Band bottom of a body-centred tetragonal array of quantum dots with space group I4₁/amd

A particle in the infinite continuum has H = −∇²/(4π²) + V. The cell is spanned by perpendicular vectors of lengths 1, 1 and 1.5, with the extra translation (1/2, 1/2, 1/2). With centres in fractional coordinates, V = −0.6 in balls of radius 0.15 centred at (0, 1/4, 0.05), (0, 1/4, 0.7), (0, 3/4, 0.3) and (0, 3/4, 0.95); and V = 0 elsewhere. Bound its least energy E₀.

Bounds are rounded outwards (lower ones down, upper ones up), and each term in a sum's upper bound is rounded up. Percentage widths come from the printed numbers.

The balls fill f = 8×(4π/3)×0.15³/1.5 ≈ 0.075398 of the cell. So ⟨V⟩ ≈ −0.045239, its variance is σ² ≈ 0.025097, and −0.6 ≤ E₀ ≤ −0.04523. Wave vectors are listed in the reciprocal basis, so exp(2πi G·r) is periodic for integers G = (h, j, l) with h + j + l even, and |G|² = h² + j² + (4/9)l². The ground state is periodic, and every wave but the constant has kinetic energy t = |G|² ≥ 13/9. Temple's bound is ⟨V⟩ − σ²/(13/9 − 0.6 − ⟨V⟩) ≥ −0.0735. Capping all those t at 13/9 lowers H to 13/9 + V minus 13/9 times the projector on the constant. So E is a lower bound if 13/9 + V − E is positive, with harmonic mean at least 13/9. At E = −0.07136 that mean is 1/(0.075398/(13/9 − 0.52864) + 0.924602/(13/9 + 0.07136)) ≈ 1.444452.

The Fourier coefficients are V(G) = V f F S, where F = 3(sin x − x cos x)/x³ at x = 2π|G| × radius, and S is the mean of exp(−2πi G·r) over the centres. Let w sum |V(G)|² over a set of equivalent G, so that by Parseval the w total σ². Among the first shells, it vanishes for (0, 0, 2), (1, 1, 0) and (2, 0, 2). Off the constant, H ≥ t − 0.6, so by the Schur complement any E below 38/45 with Σ w/(t − 0.6 − E) ≤ ⟨V⟩ − E is a lower bound. Try E = −0.05158, with F and w calculated from unrounded values:

G | count | t | x | F | S | w | w/(t − 0.54842) ≤
(1, 0, 1) | 8 | 13/9 | 1.13 | 0.877 | 0.321 | 0.001299 | 0.001450
(1, 1, 2) | 8 | 34/9 | 1.83 | 0.702 | −0.588 | 0.002790 | 0.000864
(2, 0, 0) | 4 | 4 | 1.88 | 0.687 | 1 | 0.003863 | 0.001120
(1, 0, 3) | 8 | 5 | 2.11 | 0.621 | 0.698 | 0.003078 | 0.000692
(2, 1, 1) | 16 | 49/9 | 2.20 | 0.593 | 0.321 | 0.001186 | 0.000243

The remaining 0.01288, or 51% of σ², has t ≥ 64/9 and adds at most 0.001963. The total, 0.006332, is under ⟨V⟩ − E ≥ 0.006341, so E₀ ≥ −0.05158, which beats −0.07136.

In real space, cut out a ball of radius 0.261 around each dot, with a free (Neumann) wall, which can only lower the energy. These don't overlap, and H ≥ 0 between them. At E = −0.11982 the radial solution sin(qr)/r has q ≈ 4.3539, no node, and u′/u ≈ −0.9759 at r = 0.15. The outer solution, with decay rate 2.1749 and no slope at the wall, has the lower value −0.9762 there. Joined, they make a positive u with Hu ≥ Eu, so E₀ ≥ −0.11982, which is no better than −0.05158.

Now keep all waves below t = Λ, and write [g] for a function's matrix in them. Schur's bound subtracts ([V²] − [V]²)/(Λ − 0.6 − E) from [V]. Capping the kinetic energy at Λ replaces [V] by [1/(Λ + V − E)]⁻¹ − Λ + E, since a positive g is at least [1/g]⁻¹. Either way, E is a lower bound if t plus that matrix has no eigenvalue below E.

waves | Λ | Ritz (upper) | Schur | capped | width/(⟨V⟩ − E₀) | time
1 | 13/9 | −0.045 | −0.073 | −0.072 | 588% | 2 ms
15 | 34/9 | −0.0461 | −0.0539 | −0.0537 | 165% | 3 ms
59 | 64/9 | −0.0488 | −0.0512 | −0.0511 | 50% | 6 ms
153 | 121/9 | −0.04970 | −0.05031 | −0.05029 | 13% | 24 ms
379 | 229/9 | −0.04977 | −0.05004 | −0.05004 | 5.9% | 0.2 s
975 | 421/9 | −0.049833 | −0.049931 | −0.049930 | 2.1% | 1.9 s

So −0.049930 ≤ E₀ ≤ −0.049833. The table's percentages take ⟨V⟩ − E₀ as 0.004594. From 153 waves on, the width falls about as Λ^−1.4. The Ritz state has kinetic energy 0.0050, and 9.1% of its weight in the balls, which fill 7.5%.

Second-order perturbation theory has Σw/t ≈ 0.000899 + 0.000739 + 0.000966 + 0.000616 + 0.000218, plus at most 0.001812. Its energy, in [−0.05049, −0.04867], isn't placed on either side of E₀ by these bounds.

At other strengths:

V scaled by | ⟨V⟩ | capped, one wave | E₀ from 379 waves
−1 | 0.04524 | 0.03247 | [0.04120, 0.04141]
0.25 | −0.01131 | −0.01250 | [−0.011590, −0.011575]
1 | −0.04524 | −0.07136 | [−0.05004, −0.04977]
4 | −0.18096 | −1.17753 | [−0.2843, −0.2779]